Energy bounds for the spin-1 XX chain with bonds from the substitution A → AB, B → BABB

An infinite chain has spins Sₙ of length 1 (ħ = 1). A bond of type A adds 0.5 (SˣₙSˣₙ₊₁ + SʸₙSʸₙ₊₁) to H, and one of type B adds SˣₙSˣₙ₊₁ + SʸₙSʸₙ₊₁. The letters are those of the infinite word that A → AB, B → BABB generates. Bound the ground-state energy per site, e.

Bounds are rounded outwards (lower ones down, upper ones up). Gaps come from the printed bounds.

The word begins ABBABBBABBABBABBBABBBABB. The letter counts transform by [[1, 1], [1, 3]], with leading eigenvalue 2 + √2, so A and B have frequencies (2 − √2)/2 and √2/2. Counting longer words in the substituted ones gives theirs likewise. Share each term equally among the windows of three spins that hold it. H is the sum of the windows' operators, so e is at least the mean of their lowest levels.

bonds | frequency | operator | lowest level
AB | (2 − √2)/2 | 0.25 (Sˣ₁Sˣ₂ + Sʸ₁Sʸ₂) + 0.5 (Sˣ₂Sˣ₃ + Sʸ₂Sʸ₃) | −0.9248
BA | (2 − √2)/2 | 0.5 (Sˣ₁Sˣ₂ + Sʸ₁Sʸ₂) + 0.25 (Sˣ₂Sˣ₃ + Sʸ₂Sʸ₃) | −0.9248
BB | −1 + √2 | 0.5 (Sˣ₁Sˣ₂ + Sʸ₁Sʸ₂) + 0.5 (Sˣ₂Sˣ₃ + Sʸ₂Sʸ₃) | −√6/2 ≈ −1.2247

So e ≥ −1.0491.

On four spins equal shares give −1.0231. Shares may depend on the word, if they still add up along the chain. These optimized and rounded ones do better:

bonds | frequency | operator | lowest level
ABB | (2 − √2)/2 | 0.25 (Sˣ₁Sˣ₂ + Sʸ₁Sʸ₂) + 0.7 (Sˣ₂Sˣ₃ + Sʸ₂Sʸ₃) + 0.3 (Sˣ₃Sˣ₄ + Sʸ₃Sʸ₄) | −1.4732
BAB | (2 − √2)/2 | 0 | 0
BBA | (2 − √2)/2 | 0.3 (Sˣ₁Sˣ₂ + Sʸ₁Sʸ₂) + 0.7 (Sˣ₂Sˣ₃ + Sʸ₂Sʸ₃) + 0.25 (Sˣ₃Sˣ₄ + Sʸ₃Sʸ₄) | −1.4732
BBB | (−4 + 3√2)/2 | 0.3 (Sˣ₁Sˣ₂ + Sʸ₁Sʸ₂) + 0.4 (Sˣ₂Sˣ₃ + Sʸ₂Sʸ₃) + 0.3 (Sˣ₃Sˣ₄ + Sʸ₃Sʸ₄) | −1.1816

So e ≥ −1.0064.

On five spins equal shares give −1.0054. These optimized and rounded ones do better:

bonds | frequency | operator | lowest level
ABBA | 3 − 2√2 | 0.25 (Sˣ₁Sˣ₂ + Sʸ₁Sʸ₂) + Sˣ₂Sˣ₃ + Sʸ₂Sʸ₃ + Sˣ₃Sˣ₄ + Sʸ₃Sʸ₄ + 0.25 (Sˣ₄Sˣ₅ + Sʸ₄Sʸ₅) | −2.8902
ABBB | (−4 + 3√2)/2 | 0.25 (Sˣ₁Sˣ₂ + Sʸ₁Sʸ₂) + 0.75 (Sˣ₂Sˣ₃ + Sʸ₂Sʸ₃) + 0.5 (Sˣ₃Sˣ₄ + Sʸ₃Sʸ₄) + 0.25 (Sˣ₄Sˣ₅ + Sʸ₄Sʸ₅) | −2.0251
BABB | (2 − √2)/2 | 0 | 0
BBAB | (2 − √2)/2 | 0 | 0
BBBA | (−4 + 3√2)/2 | 0.25 (Sˣ₁Sˣ₂ + Sʸ₁Sʸ₂) + 0.5 (Sˣ₂Sˣ₃ + Sʸ₂Sʸ₃) + 0.75 (Sˣ₃Sˣ₄ + Sʸ₃Sʸ₄) + 0.25 (Sˣ₄Sˣ₅ + Sʸ₄Sʸ₅) | −2.0251

So e ≥ −0.9873.

From above, cut the chain into blocks in symmetrized ground states, so that cut bonds average to zero. For example, open blocks have ground energies −0.707 for A, −1.414 for B, −2.956 for ABB, −3.086 for BAB and −3.575 for BBB. Optimized cuts give e ≤ −0.646 for blocks of up to 2 spins, −0.853 for 4, −0.884 for 6, −0.904 for 8 and −0.920 for 10. With up to six, the main blocks are BBABB (52% of the spins) and BBB (48%). After 5 substitutions A and B become blocks of 232 and 560 spins that tile the chain with the frequencies of A and B. On them, matrix-product states of bond dimension 16 have energies of at most −221.55 and −536.32, so the mean energy over the mean length gives e ≤ −0.957.

In the optimized lower bounds below, each window may pass to the next any operator on their common spins, which can beat the shares printed above. A gap is the distance to −0.957, as a fraction of |e| ≈ 0.957.

spins | words | equal shares | gap | optimized | gap | time
3 | 3 | −1.0491 | 9.6% | −1.039 | 8.6% | 0.3 s
4 | 4 | −1.0231 | 6.9% | −1.004 | 4.9% | 0.6 s
5 | 5 | −1.0054 | 5.1% | −0.986 | 3.0% | 7 s

Hence −0.986 ≤ e ≤ −0.957. The lower bound comes from the optimized windows of five spins in this table, by a separate certificate that is not printed.